Bounds on the magnetization of the t–J–V model on the sawtooth chain at n = 3/4

Spin-½ electrons move on an infinite one-dimensional lattice with sites A and B in each cell, and the operators c are projected so that no site is doubly occupied. Each cell's bonds, with the far end's cell offset in brackets, are of two types:
  α (base): A–A(1), with t = 1, J = 0.3
  β (teeth): A–B, B–A(1), with t = 1.4, J = 0.59
Coordination numbers are 4 for A, and 2 for B.

  H = Σ_bonds [−t T_ij + V n_i n_j + J(S_i·S_j − (1/4) n_i n_j)],

with T_ij = Σ_σ (c†_iσ c_jσ + h.c.), n_i = n_i↑ + n_i↓ and S_i the spin at i. Here V = 0.5. There are n = 3/4 electrons per site, or 3/2 per cell. Let m be twice the total Sᶻ per site, and e(m) the lowest energy per site at that m. How large can m be in a ground state, with and without a field term −b m?

Bounds are rounded outwards (lower ones down, upper ones up), and the lines' intercepts down. Percentages come from the printed numbers, and the percentage of saturation is rounded up.

Lower bounds come from Anderson's argument. In a symmetry-averaged state equivalent terms have equal means, so one cell of H − μ Σ n_i − 2bSᶻ has the same mean as any cluster operator h with the same total coefficient for each type of term. That mean is at least the lowest level of h over all particle numbers. The coefficients are optimized on the sites A0 B0 A1 B1 A2, and then on A0 B0 A1 B1 A2 B2 A3 B3 A4, there with T_ij and S_i·S_j allowed on further pairs, in 5 s a point. Sites are named by position, so B1 is site B of cell 1. Upper bounds are from matrix-product states of bond dimension up to 56. The gap between the two is given relative to the energy 0.9650 that the lowest trial state gains over uncorrelated sites, filled at random. These have energy 0.3178.

At m = 1/12, with sites numbered from 1 as listed, the coefficients on five sites, at μ = 2.57 and b = 0.01, round to
  h = −(T_13 + T_35)/2 − 0.85(T_12 + T_45)/2 − 1.95(T_23 + T_34)/2 + 0.3(S_1·S_3 + S_3·S_5)/2 − 0.35(S_1·S_2 + S_4·S_5)/2 + 1.53(S_2·S_3 + S_3·S_4)/2 + 0.425(n_1 n_3 + n_3 n_5)/2 − 0.07(n_1 n_2 + n_4 n_5)/2 + 0.775(n_2 n_3 + n_3 n_4)/2 − 0.89(n_1 + n_5)/2 − 1.68 n_3 − 2.57(n_2 + n_4)/2 + 0.01(Sᶻ_1 + Sᶻ_5)/2 − 0.03 Sᶻ_3 − 0.02(Sᶻ_2 + Sᶻ_4)/2.
With 0, 1, 2, … electrons the lowest levels are about 0.00, −3.13, −4.79, −5.252, −5.251, −4.89. The proved minimum gives e ≥ [−5.2525 + 2.57 × 1.5 + 0.01 × 1/6]/2 ≥ −0.6980. A separate certificate, not shown, has less rounded coefficients, and its own minimum over all particle numbers gives −0.6971.

At m = 7/12, the coefficients on five sites, at μ = 2.49 and b = 1.03, round to
  h = −(T_13 + T_35)/2 − 1.4(T_12 + T_45)/2 − 1.4(T_23 + T_34)/2 + 0.3(S_1·S_3 + S_3·S_5)/2 + 0.78(S_1·S_2 + S_4·S_5)/2 + 0.4(S_2·S_3 + S_3·S_4)/2 + 0.425(n_1 n_3 + n_3 n_5)/2 − 0.335(n_1 n_2 + n_4 n_5)/2 + 1.04(n_2 n_3 + n_3 n_4)/2 − 0.61(n_1 + n_5)/2 − 1.88 n_3 − 2.49(n_2 + n_4)/2 − 0.94(Sᶻ_1 + Sᶻ_5)/2 − 1.12 Sᶻ_3 − 2.06(Sᶻ_2 + Sᶻ_4)/2.
The levels are about 0.00, −3.48, −5.29, −5.704, −5.704, −5.54. The proved minimum gives e ≥ [−5.7044 + 2.49 × 1.5 + 1.03 × 7/6]/2 ≥ −0.3839. A separate certificate with less rounded coefficients gives −0.3832.

The table's other lower bounds, including all those on 9 sites, come from separate certificates that are not shown. Unless stated otherwise, what follows uses the better lower bound in each row. Full polarization is m = 3/4. Each certificate holds at every m, as a line of slope b below e(m).
m | lower bound, 5 sites | lower bound, 9 sites | upper bound | gap | the better bound's line
0 | −0.6975 | −0.6670 | −0.6472 | 2.1% | −0.667
1/12 | −0.6971 | −0.6643 | −0.6453 | 2.0% | −0.6687 + 0.052m
1/4 | −0.6827 | −0.6511 | −0.6335 | 1.8% | −0.6856 + 0.138m
5/12 | −0.5514 | −0.5143 | −0.4952 | 2.0% | −0.8952 + 0.914m
1/2 | −0.4681 | −0.4353 | −0.4195 | 1.6% | −0.9223 + 0.974m
7/12 | −0.3832 | −0.3521 | −0.3385 | 1.4% | −0.9466 + 1.019m
3/4 | −0.1913 | −0.1747 | −0.1693 | 0.56% | –
At full polarization any large enough b will do, so no line is listed.

Without a field, no line may lie above a trial energy at the ground state's m. Here the state with m = 0 reaches −0.6472, so m ≤ (−0.6472 + 0.8952)/0.914 ≤ 0.28. That is 38% of saturation at most. By convexity and spin reversal e(0) is the minimum, so full polarization costs at least −0.1747 + 0.6472 = 0.4725 and at most −0.1693 + 0.6670 = 0.4977 per site. To beat the state with m = 7/12, saturation needs b ≥ (−0.1747 + 0.3385)/(1/6) ≥ 0.982.

In a field, m minimizes e − bm. A line a + sm and a trial value Φ of e − bm then require a + (s − b)m ≤ Φ.
  At b = 0.2 the state with m = 1/4 reaches −0.6835, so m ≥ (−0.6835 + 0.6687)/(0.052 − 0.2) ≥ 0.10 and m ≤ (−0.6835 + 0.8952)/(0.914 − 0.2) ≤ 0.30.
  At b = 0.4 the state with m = 1/4 reaches −0.7335, so m ≥ (−0.7335 + 0.6687)/(0.052 − 0.4) ≥ 0.18 and m ≤ (−0.7335 + 0.8952)/(0.914 − 0.4) ≤ 0.32.
  At b = 0.6 the state with m = 1/4 reaches −0.7835, so m ≥ (−0.7835 + 0.6856)/(0.138 − 0.6) ≥ 0.21 and m ≤ (−0.7835 + 0.8952)/(0.914 − 0.6) ≤ 0.36.
  At b = 0.8 the state with m = 1/4 reaches −0.8335, so m ≥ (−0.8335 + 0.6856)/(0.138 − 0.8) ≥ 0.22 and m ≤ (−0.8335 + 0.9223)/(0.974 − 0.8) ≤ 0.52.

Convexity also brackets the field that holds a given m between chords (lower limits under 0.01 are left out):
  m = 1/12: b ≤ (−0.6335 + 0.6643)/(1/6) ≤ 0.19
  m = 1/4: b ≤ (−0.4195 + 0.6511)/0.25 ≤ 0.93
  m = 5/12: b ≥ (−0.5143 + 0.6335)/(1/6) ≥ 0.71 and b ≤ (−0.1693 + 0.5143)/(1/3) ≤ 1.04
  m = 1/2: b ≥ (−0.4353 + 0.6335)/0.25 ≥ 0.79 and b ≤ (−0.1693 + 0.4353)/0.25 ≤ 1.07
  m = 7/12: b ≥ (−0.3521 + 0.4952)/(1/6) ≥ 0.85 and b ≤ (−0.1693 + 0.3521)/(1/6) ≤ 1.10